A one-dimensional mixture of three Bose gases with contact repulsion

Spinless particles fill an infinite line, with ħ = 1, total density 1 and pair potentials λc δ(x − x′). We bound the ground-state energy per particle, E, at λ = 0.05, 0.1, 1 and 10.

Species | Density | Mass | c with A | c with B | c with C
A (boson) | 0.2 | 1 | 6 | 4 | 0
B (boson) | 0.7 | 1 | 4 | 4 | 2
C (boson) | 0.1 | 1.25 | 0 | 2 | 5

Bounds on E and e(γ) are rounded outwards (lower ones down, upper ones up). Gaps come from the printed numbers.

A Lieb–Liniger gas of density n, inverse mass μ and coupling g has the energy density μn³e(γ)/2, with γ = g/(μn). Here e rises from γ at weak coupling to π²/3, and is enclosed from its integral equation, at the unrounded γ. The lowest state of any symmetry is bosonic, so this is a lower bound for any set of species that share μ and g. Split H into such pieces, where the μ's of those that hold a species add to at most its 1/mass, and the g's of those that hold a pair to at most its λc. The pieces' energies add to a lower bound.

λ | Piece | n | μ | g | γ | e(γ) ≥ | Energy
0.05 | AB | 0.9 | 0.96 | 0.2 | 0.231 | 0.18767 | 0.06567
0.05 | A | 0.2 | 0.04 | 0.1 | 12.5 | 2.4610 | 0.00039
0.05 | C | 0.1 | 0.8 | 0.25 | 3.13 | 1.3843 | 0.00055
So E ≥ 0.0666. Unused coupling: BC 0.1.
0.1 | AB | 0.9 | 1 | 0.4 | 0.444 | 0.3313 | 0.12076
0.1 | C | 0.1 | 0.8 | 0.5 | 6.25 | 1.951 | 0.00078
So E ≥ 0.1215. Unused coupling: AA 0.2, BC 0.2.
1 | AB | 0.9 | 1 | 4 | 4.44 | 1.671 | 0.6091
1 | C | 0.1 | 0.8 | 5 | 62.5 | 3.089 | 0.0012
So E ≥ 0.610. Unused coupling: AA 2, BC 2.
10 | AB | 0.9 | 1 | 40 | 44.4 | 3.0132 | 1.09831
10 | C | 0.1 | 0.8 | 50 | 625 | 3.2689 | 0.00131
So E ≥ 1.0996. Unused coupling: AA 20, BC 20.

From above, a group of species shares one Lieb–Liniger wavefunction, with μ averaged over its particles and g over its pairs. Groups that overlap are independent, and add the mean field λc n n′ for each two of their species. Separate domains divide the line; n is then the density inside one, and its energy is weighted by its share.

λ | Group | Domain (share) | n | μ | g | γ | e(γ) ≤ | Energy
0.05 | A | 1 (0.27) | 20/27 | 1 | 0.3 | 0.405 | 0.3062 | 0.01680
0.05 | C | 1 (0.27) | 10/27 | 0.8 | 0.25 | 0.844 | 0.5603 | 0.00307
0.05 | B | 2 (0.73) | 70/73 | 1 | 0.2 | 0.209 | 0.1710 | 0.05503
So E ≤ 0.0749.
0.1 | A | 1 (0.27) | 20/27 | 1 | 0.6 | 0.810 | 0.5425 | 0.02977
0.1 | C | 1 (0.27) | 10/27 | 0.8 | 0.5 | 1.69 | 0.9365 | 0.00514
0.1 | B | 2 (0.73) | 70/73 | 1 | 0.4 | 0.417 | 0.3140 | 0.10105
So E ≤ 0.1360.
1 | A | 1 (0.25) | 0.8 | 1 | 6 | 7.50 | 2.097 | 0.1342
1 | C | 1 (0.25) | 0.4 | 0.8 | 5 | 15.6 | 2.596 | 0.0166
1 | B | 2 (0.75) | 14/15 | 1 | 4 | 4.29 | 1.642 | 0.5006
So E ≤ 0.652.
10 | A | 1 (0.23) | 20/23 | 1 | 60 | 69.0 | 3.1074 | 0.23496
10 | C | 1 (0.23) | 10/23 | 0.8 | 50 | 144 | 3.2003 | 0.02420
10 | B | 2 (0.77) | 10/11 | 1 | 40 | 44.0 | 3.0107 | 0.87086
So E ≤ 1.1301.

Method | λ = 0.05 | λ = 0.1 | λ = 1 | λ = 10
E ≥, pieces of one species (0.03 s per λ) | 0.0427 | 0.0763 | 0.335 | 0.5410
E ≥, pieces of up to two species (0.05 s) | 0.0666 | 0.1215 | 0.610 | 1.0996
E ≥, pieces of up to three species (0.04 s) | 0.0666 | 0.1215 | 0.610 | 1.0996
E ≤, all independent | 0.0778 | 0.1464 | 1.036 | 7.5411
E ≤, one group | 0.0757 | 0.1397 | 0.748 | 1.4525
E ≤, all apart | 0.0905 | 0.1652 | 0.822 | 1.4765
E ≤, best grouping | 0.0749 | 0.1360 | 0.652 | 1.1301
best gap/upper bound | 11% | 11% | 6.4% | 2.7%